An entropy bound for a polygonal well

(a) A particle in the plane has H = −∇² + N² (ħ²/2m = 1), where N = max[|2y − 3x|, |−2x − y|]. Enclose its lowest energy E₀.
(b) As in (a), with N = max[|2y − 3x|, |−3x|, |−2x − y|].
(c) As in (a), with N = max[|3x − 2y|, |4x|, |2x + y|].

Bounds are rounded outwards (lower ones down, upper ones up). Percentage gaps come from the rounded numbers as printed.

(a) Cut the polygon N ≤ 1 into triangles from the origin, which come in opposite pairs. Half of the polygon's sides are
  2y − 3x = 1 from (1/7, 5/7) to (−3/7, −1/7): area 1/7, |∇N|² = 13
  −2x − y = 1 from (−3/7, −1/7) to (−1/7, −5/7): area 1/7, |∇N|² = 5
So its area is A = 2(1/7 + 1/7) = 4/7, and |∇N|² has the mean μ = 2(13/7 + 5/7)/(4/7) = 9.

The logarithmic Sobolev inequality and Gibbs's principle give βE₀ ≥ 2 + ln(πβ/Z) for every β > 0, where Z = ∫exp(−βN²) = A/β. The best β makes the right side 2. The logarithmic Sobolev bound is E₀ ≥ 2√(π/A) = 2√(7π/4) = √7·√π > 4.68.

A maximum exceeds an average, so N² ≥ (2/3)(2y − 3x)² + (1/3)(−2x − y)² = 22x²/3 − 20xy/3 + 3y². With that oscillator's matrix M, E₀ ≥ √(tr M + 2√det M) = √(31/3 + 2√(98/9)) = √(31/3 + 14√2/3) > 4.11, which is worse.

The state exp(−aN²/2) has the energy μa + 1/a. The best width of the trial state gives E₀ ≤ 2√μ = 2√9 = 6.

So 4.68 ≤ E₀ ≤ 6.00, a gap of 22% of the upper bound. A grid gives about 5.09 (uncertified).

(b) Half of the polygon's sides are
  2y − 3x = 1 from (1/7, 5/7) to (−1/3, 0): area 5/42, |∇N|² = 13
  −3x = 1 from (−1/3, 0) to (−1/3, −1/3): area 1/18, |∇N|² = 9
  −2x − y = 1 from (−1/3, −1/3) to (−1/7, −5/7): area 2/21, |∇N|² = 5
So its area is A = 2(5/42 + 1/18 + 2/21) = 34/63, and |∇N|² has the mean μ = 2(65/42 + 1/2 + 10/21)/(34/63) = 159/17.

The logarithmic Sobolev bound is E₀ ≥ 2√(π/A) = 2√(63π/34) = 3√238·√π/17 > 4.82.

A maximum exceeds an average, so N² ≥ (2/3)(2y − 3x)² + (1/3)(−3x)² = 9x² − 8xy + 8y²/3. With that oscillator's matrix M, E₀ ≥ √(tr M + 2√det M) = √(35/3 + 2√8) = √(35/3 + 4√2) > 4.16, which is worse.

The best width of the trial state gives E₀ ≤ 2√μ = 2√(159/17) = 2√2703/17 < 6.12.

So 4.82 ≤ E₀ ≤ 6.12, a gap of 21% of the upper bound. A grid gives about 5.25 (uncertified).

(c) Half of the polygon's sides are
  3x − 2y = 1 from (−1/7, −5/7) to (1/4, −1/8): area 11/112, |∇N|² = 13
  4x = 1 from (1/4, −1/8) to (1/4, 1/2): area 5/64, |∇N|² = 16
  2x + y = 1 from (1/4, 1/2) to (1/7, 5/7): area 3/56, |∇N|² = 5
So its area is A = 2(11/112 + 5/64 + 3/56) = 103/224, and |∇N|² has the mean μ = 2(143/112 + 5/4 + 15/56)/(103/224) = 1252/103.

The logarithmic Sobolev bound is E₀ ≥ 2√(π/A) = 2√(224π/103) = 8√1442·√π/103 > 5.22.

A maximum exceeds an average, so N² ≥ (1/2)(3x − 2y)² + (1/2)(4x)² = 25x²/2 − 6xy + 2y². With that oscillator's matrix M, E₀ ≥ √(tr M + 2√det M) = √(29/2 + 2√16) = 3√10/2 > 4.74, which is worse.

The best width of the trial state gives E₀ ≤ 2√μ = 2√(1252/103) = 4√32239/103 < 6.98.

So 5.22 ≤ E₀ ≤ 6.98, a gap of 25% of the upper bound. A grid gives about 5.88 (uncertified).